The kinetic energy of 2-chlorophenol from density matrices under an energy cap

2-Chlorophenol, C₆H₅ClO, is the planar ring C(OH)–C(Cl)–CH–CH–CH–CH, numbered 1 to 6 in that order, with O7 on C1 and Cl8 on C2. The ring atoms lie on a circle in the yz plane, with z pointing from its centre to C1 and numbers increasing from +z towards +y, and outside bonds are radial (120° angles within substituents, O–H turned towards the next ring atom). It has C1–C2 = 1.41, C2–C3 = 1.40, C3–C4 = 1.40, C4–C5 = 1.40, C5–C6 = 1.40, C6–C1 = 1.40, C1–O7 = 1.34, C2–Cl8 = 1.75, O–H = 0.97 and C–H = 1.09 Å. Ĥ is the Coulomb Hamiltonian of 10 π electrons (56 more are frozen) in 8 orbitals: π₁² π₂² π₃² π₄² π₅² of Hartree–Fock (RHF) in cc-pVDZ, and the 3 virtual π combinations closest to the STO-3G space. Its rounded integrals define a finite-basis problem, not the continuum one. Energies are in mEh, with totals counted from E(RHF) = −764.503 Eh. The Fock levels are π₁ −606 (53% on O7), π₂ −518 (42% on Cl8), π₃ −469 (39% on Cl8), π₄ −344 (29% on C6), π₅ −319 (29% on C4), π₆ 216 (30% on C5), π₇ 233 (34% on C1) and π₈ 447. Percentages are uncertified weights of orbitals on atoms and, below, of vectors in excitations i → a of the RHF determinant (only the largest are listed).

ψ is the lowest of 1176 ¹A′ states (in Cs), and A is the kinetic energy, ½Σp² over the 10 active electrons (in Eh). Operators are projected on these states. Enclose ⟨A⟩ in ψ by semidefinite programs over the 1108 elements of the one- and two-electron density matrices, given the electron number N, the spin S and an upper bound U on the energy. Bounds are rounded outwards. Widths are taken from the printed bounds; other table entries, intermediate steps and diagnostics use unrounded values.

The one-electron matrix of A has the rounded eigenvalues 0.894, 1.05, 1.074, 1.801, 1.936, 2.257, 2.391, 2.779. Filling the unrounded ones from either end with 5 pairs gives A₋ = 13.51 ≤ A ≤ A₊ = 22.33. Shell by shell, RHF gives 2×1.643 (π₁) + 2×1.800 (π₂) + 2×1.511 (π₃) + 2×1.217 (π₄) + 2×1.383 (π₅) ≈ 15.11. Every state has ⟨O†O⟩ ≥ 0 for O ~ aa (D), a†a† (Q) and a†a (G), and ⟨O†O + OO†⟩ ≥ 0 for aaa (T1). For O ~ a†a that keep its spin and spatial symmetry, the eigenstate ψ also obeys 28 Brillouin equations ⟨[Ĥ, O]⟩ = 0 (B) and, being the lowest, stability, ⟨[O†, [Ĥ, O]]⟩ ≥ 0 (St). So ⟨A⟩ lies between the extremes of A over all density matrices that pass these tests and have ⟨Ĥ⟩ ≤ U; no gap is needed. With U = −66.58, from full CI, verified dual solutions give these intervals, whose widths are in units of 0.202, the distance from RHF's 15.110 to the uncertified true 15.312:
conditions | largest block | seconds | energy ≥ | ⟨A⟩ | width
D and occupations ≤ 2 | 36 | 1.0 | −3345 | [13.51, A₊] | 44
DQ | 36 | 1.5 | −300 | [14.74, 19.23] | 22
DQG | 64 | 2.7 | −78 | [15.08, 15.63] | 2.7
DQG + B | 64 | 2.9 | −78 | [15.18, 15.56] | 1.9
DQG + T1 | 168 | 7.6 | −69.0 | [15.20, 15.45] | 1.2
DQG + T1 + B | 168 | 7.3 | −69.0 | [15.24, 15.42] | 0.89

B removes 31% of the DQG width. It cannot raise the energy bound, since the relaxed set is closed under orbital rotations. T1 takes the distance from that bound to U from 11.42 to 2.42, for which a square-root law predicts a width of 0.55×√(2.42/11.42) ≈ 0.25; it is 0.25. Keeping occupations between 0 and 2, DQG + B gives [15.17, 15.61] without D, [15.12, 15.60] without Q and [15.02, 18.89] without G.

On states of this N and S, with the squares O†O sorted by O's spin, the DQG certificates read, with rounded multipliers, A − 15.08 ⪰ 0.0108(U − Ĥ) + squares, whose mean in ψ includes 38% from singlet G, 35% from triplet G and 9.2% from singlet D; and 15.63 − A ⪰ 0.0134(U − Ĥ) + squares, whose mean in ψ includes 34% from singlet G, 30% from triplet G and 18% from singlet D. DQG's extreme one-electron density matrices (uncertified) differ most in:
element | of A | at the minimum | in ψ | at the maximum
π₁–π₇ | 0.254 | −0.082 | −0.006 | 0.054
π₂–π₇ | 0.222 | −0.074 | 6×10⁻⁵ | 0.061
π₅–π₇ | 0.139 | −0.048 | 0.019 | 0.068
π₂–π₆ | 0.163 | −0.051 | 0.006 | 0.052
The minimum has |⟨[Ĥ, O]⟩| = 93 for the rotation of π₁ into π₇, and a violated doublet T1 condition, led by a(π₄) a(π₄) a(π₆). The maximum has |⟨[Ĥ, O]⟩| = 67 for the rotation of π₁ into π₇, and a violated doublet T1 condition, led by a(π₄) a(π₄) a(π₆).

Looser caps give these intervals, beside the extremes over genuine states under the same cap:
cap U | all ¹A′ states (uncertified) | DQG | DQG + B | DQG + B + St
none | – | [13.51, A₊] | [14.58, 21.73] | [14.95, 18.77]
0 (RHF) | [14.75, 16.06] | [14.72, 16.16] | [15.03, 16.02] | [15.04, 16.02]
−62.5 (CISD) | [15.16, 15.48] | [15.04, 15.68] | [15.16, 15.60] | [15.16, 15.60]
−66.58 (full CI) | [15.304, 15.321] | [15.08, 15.63] | [15.18, 15.56] | [15.18, 15.56]

Under the RHF cap, DQG + B gives a narrower interval than perfect knowledge of which density matrices belong to states would. With no cap, B and St leave 43% of DQG's interval, and B alone 81%. The RHF value, 15.11004, is first excluded by DQG + B, and DQG + T1 + B proves that correlation in this space raises ⟨A⟩ by 0.12 to 0.31 Eh.